How many s, p, d, f and g electrons does W¹⁴⁺ have?

The tungsten ion W¹⁴⁺ has 60 electrons and a fixed nucleus, with H = Σᵢ(−½∇ᵢ² − 74/rᵢ) + W (continuum, nonrelativistic, atomic units), where W sums 1/rᵢⱼ over 1770 pairs. Let n count the electrons with orbital angular momentum l. Bound ⟨n⟩ in an exact ground state, of energy E.

Bounds are rounded outwards (lower ones down, upper ones up). The gap and percentages come from the printed numbers.

The Hartree–Fock determinant [Kr] 4d¹⁰ 4f¹⁴ ¹S gives E ≤ −15223. So for any number t, a lower bound L on H + tn gives, in the ground state, t⟨n⟩ ≥ L − E ≥ L + 15223. Smearing the 60 electrons to Gaussians of width s lowers their repulsion, and their difference from a screening charge (charges q shaped like exp(−r²/a²)) has a positive Coulomb energy. Dropping that square gives Onsager's inequality W ≥ Σᵢu(rᵢ) − D, with u(r) = maxₛ[Σq erf(r/√(a² + s²))/r − 1/(√(2π)s)] and D = ΣΣqq′/√(π(a² + a′²)). That leaves independent electrons, whose lowest levels we add up. At t = 0, (q, a) = (1.8, 0.02), (6.1, 0.059), (16.2, 0.15), (35.5, 0.43) gives D ≤ 5446.96 (the unrounded sum of self-energies near 64.6, 252, 698, 1169 and cross terms near 199, 217, 168, 692, 563, 1425). At a few radii, with one term for each Gaussian and the smeared electron's self-energy last, adding the terms as rounded:

r | best s | u(r) | screened charge 74 − ru
0.01 | 0.014 | 79 + 112 + 121 + 93 − 28 = 377 | 70.2
0.02 | 0.016 | 66 + 109 + 120 + 93 − 25 = 363 | 66.7
0.05 | 0.025 | 35.0 + 89.1 + 116.0 + 92.6 − 16.0 = 316.7 | 58.2
0.1 | 0.039 | 18.0 + 58.2 + 103.4 + 91.1 − 10.2 = 260.5 | 48.0
0.2 | 0.066 | 9.0 + 30.5 + 74.2 + 86.0 − 6.0 = 193.7 | 35.3
0.5 | 0.14 | 3.60 + 12.20 + 32.38 + 62.63 − 2.85 = 107.96 | 20.0
1 | 0.35 | 1.80 + 6.10 + 16.20 + 35.12 − 1.14 = 58.08 | 15.9

Lower bounds on the filled levels of −½∇² − 74/r + u are 1s² −2376.47, 2s² −403.25, 2p⁶ −388.52, 3s² −101.28, 3p⁶ −94.15, 3d¹⁰ −80.49, 4s² −29.14, 4p⁶ −26.07, 4d¹⁰ −20.35, 4f¹⁴ −12.71, so E ≥ −10059.06 − 5446.96 ≥ −15507. That gap, 284 or 1.9% of the upper bound's size, gets divided by t, so t can't be small, while a large t distorts the atom.

The term tn shifts every level of one l by t, so t > 0 bounds the count from below and t < 0 from above. Each time the screening is refitted and the levels are refilled. An l that the determinant leaves empty is only lowered. The table has the best t tried from a round series, and, if that gives information, a smaller and a larger one.

l | t | L | count
s | 150 | −14685 | ≥ 3.5
s | 300 | −14085 | ≥ 3.7
s | 700 | −13078 | ≥ 3.0
s | −15 | −15679 | ≤ 30.4
s | −30 | −15969 | ≤ 24.9
s | −70 | −17173 | ≤ 27.9
p | 50 | −14804 | ≥ 8.3
p | 100 | −14245 | ≥ 9.7
p | 200 | −13645 | ≥ 7.8
p | −15 | −15874 | ≤ 43.4
p | −30 | −16359 | ≤ 37.9
p | −70 | −18049 | ≤ 40.4
d | 30 | −15090 | ≥ 4.4
d | 70 | −14689 | ≥ 7.6
d | 150 | −14482 | ≥ 4.9
d | −15 | −15906 | ≤ 45.6
d | −30 | −16418 | ≤ 39.9
d | −70 | −18072 | ≤ 40.7
f | 2000 | −15438 | ≥ −0.2 (no information)
f | −15 | −15719 | ≤ 33.1
f | −30 | −16089 | ≤ 28.9
f | −70 | −17361 | ≤ 30.6
g | −15 | −15553 | ≤ 22.0
g | −30 | −15792 | ≤ 19.0
g | −70 | −16992 | ≤ 25.3

With the s levels raised by 300, (q, a) = (2.2, 0.022), (8.1, 0.07), (16.6, 0.18), (32.4, 0.47) gives D ≤ 5250.33 and, per electron, the lower bounds 1s² −2082.39, 2p⁶ −393.91, 2s² −108.55, 3p⁶ −98.27, 3d¹⁰ −84.90, 4p⁶ −28.28, 4d¹⁰ −22.55, 4f¹⁴ −14.86, 5p⁴ −11.66, so H + tn ≥ −8833.82 − 5250.33 ≥ −14085. Compared with t = 0, the filling has 4 more in 5p, with 2 fewer in 3s and 2 fewer in 4s. Hence the s count is ≥ (−14085 + 15223)/300 ≥ 3.7.

With the p levels lowered by 30, (q, a) = (3.9, 0.03), (16, 0.11), (23, 0.34), (16.3, 1.3) gives D ≤ 4504.59 and, per electron, the lower bounds 1s² −2398.23, 2p⁶ −438.84, 2s² −423.74, 3p⁶ −144.32, 3s² −121.40, 3d¹⁰ −100.79, 4p⁶ −70.89, 5p⁶ −47.97, 4s² −44.00, 6p⁶ −39.17, 7p⁶ −35.47, 4d⁶ −35.19, so H + tn ≥ −11853.74 − 4504.59 ≥ −16359. Compared with t = 0, the filling has 6 more in 5p, 6 more in 6p and 6 more in 7p, with 4 fewer in 4d and 14 fewer in 4f. Hence the p count is ≤ (−16359 + 15223)/(−30) ≤ 37.9.

With the f levels lowered by 30, (q, a) = (2.5, 0.024), (9.1, 0.077), (26.2, 0.23), (21.3, 0.8) gives D ≤ 4800.60 and, per electron, the lower bounds 1s² −2394.80, 2s² −418.68, 2p⁶ −404.34, 3s² −113.90, 3p⁶ −106.96, 3d¹⁰ −93.73, 4f¹⁴ −52.08, 5f¹⁴ −39.35, 4s² −38.67, 4p² −35.58, so H + tn ≥ −11288.38 − 4800.60 ≥ −16089. Compared with t = 0, the filling has 14 more in 5f, with 4 fewer in 4p and 10 fewer in 4d. Hence the f count is ≤ (−16089 + 15223)/(−30) ≤ 28.9.

Taking the best rows, and that each count lies between 0 and 60:

l | determinant | certified
s | 2 + 2 + 2 + 2 | 3.7 to 24.9
p | 6 + 6 + 6 | 9.7 to 37.9
d | 10 + 10 | 7.6 to 39.9
f | 14 | 0.0 to 28.9
g | 0 | 0.0 to 19.0

The lower bounds account for 21.0 of the 60 electrons, or 35%. The table shows a positive mean count for s, p and d, and leaves that open for f and g.